A donor with mass ratio 20, m = 1: a lower bound from the local energy, built term by term

An electron moves at distance r from a charge 1 fixed at the origin, and at distance ρ from the z axis. Its mass is 20 along z and 1 across, so throughout, the z terms of ∇² and of products of gradients are divided by 20. E is the lowest level with angular momentum 1 about the z axis. In the crystal's effective atomic units
  H = −∇²/2 + V, with V = −1/r.
A large variational calculation gives E ≈ −0.184271 (computed), and the continuum for this symmetry starts at 0. The task is to prove a lower bound without a basis set.

The configurations are 0 ≤ ρ ≤ r. The lowest state is unique and has no nodes beyond those that its symmetry forces, so it is χ times a function of r and ρ, where χ = x + iy. As ∇²χ = 0, ∇²(χf) = χΔf, where Δf = ∇²f + 2∇χ·∇f/χ. Then
  |∇r|² = 1/20 + 19ρ²/(20r²), |∇ρ|² = 1, ∇r·∇ρ = ρ/r, Δr = 4/r − 19ρ²/(20r³), Δρ = 3/ρ.

The local energy of φ = χ exp(−S) is
  W = Hφ/φ = V + ΔS/2 − |∇S|²/2.
For any state ψ of this form, integration by parts gives ⟨ψ|H − W|ψ⟩ = ∫|∇ψ − ψ∇φ/φ|²/2 ≥ 0, so E ≥ inf W (Barta's inequality). Here S must be finite inside the region. It may have cusps, but no kink across a surface, which would add a delta function to W. W is concave in the coefficients of S, so optimizing them is a convex problem with one constraint for each configuration, and only a few constraints are active. Adding a multiple of f to S changes W at the rate Δf/2 − ∇S·∇f. It can raise the best bound by at most its coefficient times the sum of these rates, weighted by the active constraints' Lagrange multipliers. Limits are for ε → 0⁺. Where W diverges, the constraint is that its leading coefficient is not negative, and the rates are those of that coefficient. The rates use the printed coefficients. Multipliers and optimized values are only computed. The multipliers add up to 1, apart from those where W diverges, and negligible ones are left out. “Proved” means that W ≥ the bound, with its denominators cleared, was verified rigorously for all configurations by Bernstein subdivision. Proved bounds are rounded down, and the gaps and their percentages come from the bounds and E as printed.

Start with S = αr, for which
  W = (2α − 1)/r − 19αρ²/(40r³) − α²/40 − 19α²ρ²/(40r²).
With α = 0.656, E ≥ −0.216 is proved, which leaves a gap of 0.032 to the computed E.
At the optimum, the active constraints are:
  (1) r = 1/ε, ρ = 1/ε (far away, perpendicular to the axis): W → −α²/2, multiplier 0.57
  (2) r = 1, ρ = 1 (perpendicular to the axis): W = −α²/2 + 61α/40 − 1, multiplier 0.43
Constraint (2) lies on r = ρ, where
  W = (61α − 40)/(40ρ) − α²/2.

Each new term comes from a scan of simple ones, with constants sized from the variational wave function. Every candidate in turn is added, with all the coefficients roughly optimized, and one is picked by how much of the gap it closes, with a penalty for a long Δf. The other candidates shown are sampled afterwards, favouring those that gain, but leaving out any that beat it or nearly tie. Pairs of the candidates shown are tried too, though some may be skipped. A pair is kept only if it looks clearly better than those tried that include the term picked and have no tiny coefficient. The search also tries dropping a term that it added earlier, or changing any constant in it. These tries are reported only when they are adopted.

Round 1. About 50 candidates are tried for a term βf, including these:
  f = ρ²/r, Δf = 8/r − 79ρ²/(10r³) + 57ρ⁴/(20r⁵).
  f = ln(1 + ρ), Δf = 3/(ρ(1 + ρ)) − 1/(1 + ρ)². It makes εW → 3β/2 at r = 1 + ε, ρ = ε, so β ≥ 0.
  f = ln(20 + ρ²), Δf = 8/(20 + ρ²) − 4ρ²/(20 + ρ²)².
  f = ρ⁶/r⁵, Δf = 48ρ⁴/r⁵ − 157ρ⁶/(2r⁷) + 133ρ⁸/(4r⁹).
With all the coefficients optimized again:
  f | rates at (1), (2) | weighted sum | best β | bound
  ρ²/r | −0.66, 0.82 | −0.024 | −0.15 | −0.212
  ln(1 + ρ) | 0, 0.30 | 0.13 | no gain (meaning under about 1% of what is left to gain)
  ln(20 + ρ²) | 0, 0.12 | 0.052 | no gain
  ρ⁶/r⁵ | −0.66, 0.72 | −0.067 | −0.098 | −0.209
Keep ρ⁶/r⁵, so that S = αr + βρ⁶/r⁵.
With β = −0.1 and α = 0.747, E ≥ −0.21 is proved, which leaves a gap of 0.026.
At the optimum, the active constraints are:
  (1) r = 1/ε, ρ = 1/ε (far away, perpendicular to the axis): W → −α²/2 − αβ − β²/2, multiplier 1
  (2) r = ε, ρ = ε (at the origin, perpendicular to the axis): εW → 61α/40 + 11β/8 − 1, multiplier 0.44

Round 2. About 50 candidates are tried for a term γf, including these:
  f = ρ, Δf = 3/ρ. It makes εW → 3γ/2 at r = 1 + ε, ρ = ε, so γ ≥ 0.
  f = ρ⁴/(1 + r)³, Δf = 24ρ²/(1 + r)³ − 36ρ⁴/(r(1 + r)⁴) + 57ρ⁶/(20r³(1 + r)⁴) + 57ρ⁶/(5r²(1 + r)⁵) + 3ρ⁴/(5(1 + r)⁵).
  f = ρ⁴/(r³(1 + r)), Δf = 24ρ²/(r³(1 + r)) − 177ρ⁴/(5r⁵(1 + r)) + 57ρ⁶/(4r⁷(1 + r)) − 117ρ⁴/(10r⁴(1 + r)²) + 133ρ⁶/(20r⁶(1 + r)²) + ρ⁴/(10r³(1 + r)³) + 19ρ⁶/(10r⁵(1 + r)³).
  f = ρ³/r, Δf = 15ρ/r − 99ρ³/(10r³) + 57ρ⁵/(20r⁵). It makes ε²W → −2γ² at r = 1/ε, ρ = 1/ε, so γ = 0.
  f = ρ²/(3 + ρ), Δf = 8/(3 + ρ) − 7ρ/(3 + ρ)² + 2ρ²/(3 + ρ)³.
With all the coefficients optimized again:
  f | rates at (1), (2) | weighted sum | best γ | bound
  ρ | −0.647, 1.5 | 0.013 | no gain
  ρ⁴/(1 + r)³ | −0.65, 0 | −0.65 | −0.081 | −0.2026
  ρ⁴/(r³(1 + r)) | 0, 1.4 | 0.62 | 0.16 | −0.2015
  ρ²/(3 + ρ) | −0.65, 0 | −0.65 | −0.098 | −0.2036
Keep ρ⁴/(r³(1 + r)), so that S = αr + βρ⁶/r⁵ + γρ⁴/(r³(1 + r)).
With γ = 0.2, β = −0.34 and α = 0.975, E ≥ −0.2022 is proved, which leaves a gap of 0.018.
At the optimum, the active constraints are:
  (1) r = 2.97, ρ = 2.97 (perpendicular to the axis): multiplier 0.88
  (2) r = 1.12, ρ = 0.99 (at 62° to the axis): multiplier 0.12

Round 3. About 50 candidates are tried for a term δf, including these:
  f = ρ. It makes εW → 3δ/2 at r = 1 + ε, ρ = ε, so δ ≥ 0.
  f = ρ²/(1 + r)², Δf = 8/(1 + r)² − 16ρ²/(r(1 + r)³) + 19ρ⁴/(10r³(1 + r)³) + 57ρ⁴/(10r²(1 + r)⁴) + 3ρ²/(10(1 + r)⁴).
  f = ln(20 + r²), Δf = 81/(10(20 + r²)) − r²/(5(20 + r²)²) − 19ρ²/(5(20 + r²)²).
  f = rρ²/(20 + r²), Δf = 8r/(20 + r²) + 8ρ²/(r(20 + r²)) − 19ρ⁴/(20r³(20 + r²)) − 163rρ²/(10(20 + r²)²) − 19ρ⁴/(5r(20 + r²)²) + 2r³ρ²/(5(20 + r²)³) + 38rρ⁴/(5(20 + r²)³).
  f = ln(0.5 + r² − ρ²), Δf = (1 − 2r² + 2ρ²)/(5(1 + 2r² − 2ρ²)²).
One more from the sample is left out, because its weighted sum of rates is unreliable.
With all the coefficients optimized again:
  f | rates at (1), (2) | weighted sum | best δ | bound
  ρ | −0.143, 0.956 | −0.011 | no gain
  ρ²/(1 + r)² | −0.036, 0.20 | −0.0077 | −0.059 | −0.2013
  ln(20 + r²) | −0.014, 0.13 | 0.0033 | 0.12 | −0.2012
  rρ²/(20 + r²) | 0.024, 0.26 | 0.052 | 0.0081 | −0.2012
  ln(0.5 + r² − ρ²) | 0.1, −0.031 | 0.084 | 0.15 | −0.1959
Keep ln(0.5 + r² − ρ²), so that S = αr + βρ⁶/r⁵ + γρ⁴/(r³(1 + r)) + δ ln(0.5 + r² − ρ²).
With δ = 0.15, γ = 0.14, β = −0.22 and α = 0.84, E ≥ −0.196 is proved, which leaves a gap of 0.012.
At the optimum, the active constraints are:
  (1) r = 20.03, ρ = 20 (at 87° to the axis): multiplier 0.45
  (2) r = 1.4, ρ = 1.3 (at 68° to the axis): multiplier 0.24
  (3) r = 1.43, ρ = 1.43 (perpendicular to the axis): multiplier 0.19
  (4) r = 1.86, ρ = 1.83 (at 80° to the axis): multiplier 0.12

Round 4. About 50 candidates are tried for a term ηf, including these:
  f = ρ²/r.
  f = ln(20 + ρ²).
  f = ρ²/(3 + ρ).
  f = ln(5 + ρ²), Δf = 8/(5 + ρ²) − 4ρ²/(5 + ρ²)².
  f = ρ³/(1 + r)², Δf = 15ρ/(1 + r)² − 20ρ³/(r(1 + r)³) + 19ρ⁵/(10r³(1 + r)³) + 57ρ⁵/(10r²(1 + r)⁴) + 3ρ³/(10(1 + r)⁴).
  f = ρ⁴/(1 + r)³.
The rates are left out, because not all their weighted sums are reliable.
With all the coefficients optimized again:
  f | best η | bound
  ρ²/r | −0.30 | −0.1929
  ln(20 + ρ²) | 0.017 | −0.1957
  ρ²/(3 + ρ) | −0.033 | −0.1947
  ln(5 + ρ²) | 0.015 | −0.1951
  ρ³/(1 + r)² | −0.090 | −0.1943
  ρ⁴/(1 + r)³ | −0.035 | −0.1946
Keep ρ²/r, so that S = αr + βρ⁶/r⁵ + γρ⁴/(r³(1 + r)) + δ ln(0.5 + r² − ρ²) + ηρ²/r.
With η = −0.3, δ = 0.14, γ = 0.2, β = −0.194 and α = 1.11, E ≥ −0.1931 is proved, which leaves a gap of 0.0088.

So far, S = 1.11r − 0.194ρ⁶/r⁵ + 0.2ρ⁴/(r³(1 + r)) + 0.14 ln(0.5 + r² − ρ²) − 0.3ρ²/r
gives E ≥ −0.1931. The gap is 28% of the first one, and 4.8% of the binding energy. Optimized, all the terms give −0.1929, and leaving out one that was added earlier would give:
  without ρ⁶/r⁵: −0.205
  without ρ⁴/(r³(1 + r)): −0.208
  without ln(0.5 + r² − ρ²): −0.1995

The search went further. Those steps are left out, as each gained little or was not proved, but they did lead to a better bound. The best one proved is E ≥ −0.1922, which leaves a gap of 0.0079, and comes from
  S = 1.156r − 0.144ρ⁶/r⁵ + 0.13ρ⁴/(r³(1 + r)) + 0.14 ln(0.5 + r² − ρ²) − 0.4ρ²/r + 0.03 ln(1 + ρ).